Barta bounds for the 5gφ level of KF²⁷⁺ at R = 0.5

An electron in ℝ³ has H = −½Δ − 19/r_A − 9/r_B in atomic units, with A and B fixed 0.5 apart. With ξ = (r_A+r_B)/0.5 and η = (r_B−r_A)/0.5, 5gφ is ρ³e^(3iφ)f(ξ)g(η), in cylindrical ρ and φ, where f has no node and g has one node. We enclose its energy E without any integral.

Bounds are rounded outwards (lower ones down, upper ones up). Gaps come from the printed bounds.

For E = −8p², 2r_Ar_B(H−E) acts on fg as the sum of
X = −(ξ²−1)∂² − 8ξ∂ + p²(ξ²−1) − 14ξ and Y = −(1−η²)∂² + 8η∂ + p²(1−η²) − 5η.
X's lowest eigenvalue α and Y's second β grow with p and cancel at 5gφ, so α + β ≥ 0 at some p proves E ≥ −8p². Barta's inequality, applied between the nodes, keeps them within the ranges of Xf/f and Yg/g for trial functions with the right numbers of nodes. These ratios have poles unless Xf and Yg vanish at the nodes.

From below, take p = 1.39, t = (ξ−1)/(ξ+1) in [0,1), and f = (ξ+1)^(1.04) e^(−1.39ξ)h(t). Then Xf/f has the term (2.78×5.04 − 14)ξ ≥ 0.0112, and the rest is −7.0512 − 4.2016t − [t(1−t)²h″ + (4 − 5.48t − 4.08t²)h′]/h. Put h = exp(∫v dt) with v = 0.42. That makes the rest
−8.7312 − 2.0764t + 2.0664t² − 0.1764t³,
whose turning and end values are −8.7312 at t = 0, −9.2777 at 0.54 and −8.9176 at 1. Adding the ξ term's 0.0112, α ≥ −9.267.
Put g = (η−0.13)exp(∫v dη) with v = ℓ + (η−0.13)(0.15 − 0.01η), where ℓ ≈ 0.5289 has the least degree that makes Yg vanish at 0.13. Then Yg/g = 1.9321 − 5η − 1.9321η² − (1−η²)(0.4108 + 0.1342η + 0.0127η² − 0.0030η³ + 0.0001η⁴) + 8η(0.5094 + 0.1513η − 0.01η²) − (−7.8375 − 1.0779η − 0.3η² + 0.02η³), the last bracket coming from differentiating the factor (η−0.13). That is
9.3588 + 0.0192η − 0.0236η² + 0.0372η³ + 0.0126η⁴ − 0.0030η⁵ + 0.0001η⁶,
which runs from 9.2945 at η = −1 to 9.4013 at 1. So β ≥ 9.294, α + β ≥ 0.027, and E ≥ −8(1.39)² ≥ −15.457. Here and below, coefficients are shown rounded, but each step and value uses the exact ones.

From above, take p = 1.365, and f = (ξ+1)^(1.12) e^(−1.365ξ)h(t). Then Xf/f has the term (2.73×5.12 − 14)ξ ≤ −0.0224, and the rest is −7.538 − 4.614t − [t(1−t)²h″ + (4 − 5.22t − 4.24t²)h′]/h. Put h = exp(∫v dt) with v = 0.5. That makes the rest
−9.538 − 2.254t + 2.62t² − 0.25t³,
whose turning and end values are −9.538 at t = 0, −10.045 at 0.46 and −9.422 at 1. Adding the ξ term's −0.0224, α ≤ −9.44.
Put g = (η−0.13)exp(∫v dη) with v = ℓ + (η−0.13)(0.1), where ℓ ≈ 0.529 has the least degree that makes Yg vanish at 0.13. Then Yg/g = 1.863 − 5η − 1.863η² − (1−η²)(0.366 + 0.103η + 0.01η²) + 8η(0.516 + 0.1η) − (−7.938 − 1.058η − 0.2η²)
= 9.435 + 0.082η − 0.507η² + 0.103η³ + 0.01η⁴,
whose turning and end values are 8.752 at η = −1, 9.438 at 0.08 and 9.123 at 1. So β ≤ 9.44, α + β ≤ 0, and E ≤ −8(1.365)² ≤ −14.90.

At p = 1.39, α's floor −9.267 becomes −11.25 without the coefficient 0.42. At p = 1.39, β's floor 9.294 becomes 7.30 with the node 0.13 at 0.08, 7.33 with the node 0.13 at 0.18, 7.93 without the coefficient 0.15 and 9.20 without the coefficient −0.01. Without (ξ+1)^(1.04), Xf/f would fall like −2.88ξ and give no bound.

Tuning p, the nodes and the polynomials in the two exponents, of the listed degrees in t and η, gives these bounds on E. It starts from a fit to the finite-difference results below. The slack is how far the floors lie under α and β at the true p.
degrees | lower | upper | gap/(−E) | slack under α, β | time
0, 1 | −17.4 | −13.1 | 28% | 2, 1 | 50 ms
0, 2 | −16.5 | −13.4 | 20% | 2, 0.03 | 80 ms
1, 3 | −15.39 | −15.06 | 2.1% | 0.02, 0.0003 | 0.1 s
1, 4 | −15.39 | −15.07 | 2.1% | 0.02, 0.0001 | 0.1 s
2, 5 | −15.3744 | −15.3685 | 0.038% | 0.004, 2×10⁻⁶ | 0.1 s
3, 7 | −15.37211 | −15.37145 | 0.0043% | 9×10⁻⁵, <10⁻⁶ | 0.2 s
4, 9 | −15.372065 | −15.372040 | 0.00016% | 2×10⁻⁵, <10⁻⁶ | 0.2 s

Finite differences, uncertified, give E ≈ −15.3721 and α = −β ≈ −9.348, with g vanishing at η ≈ 0.129.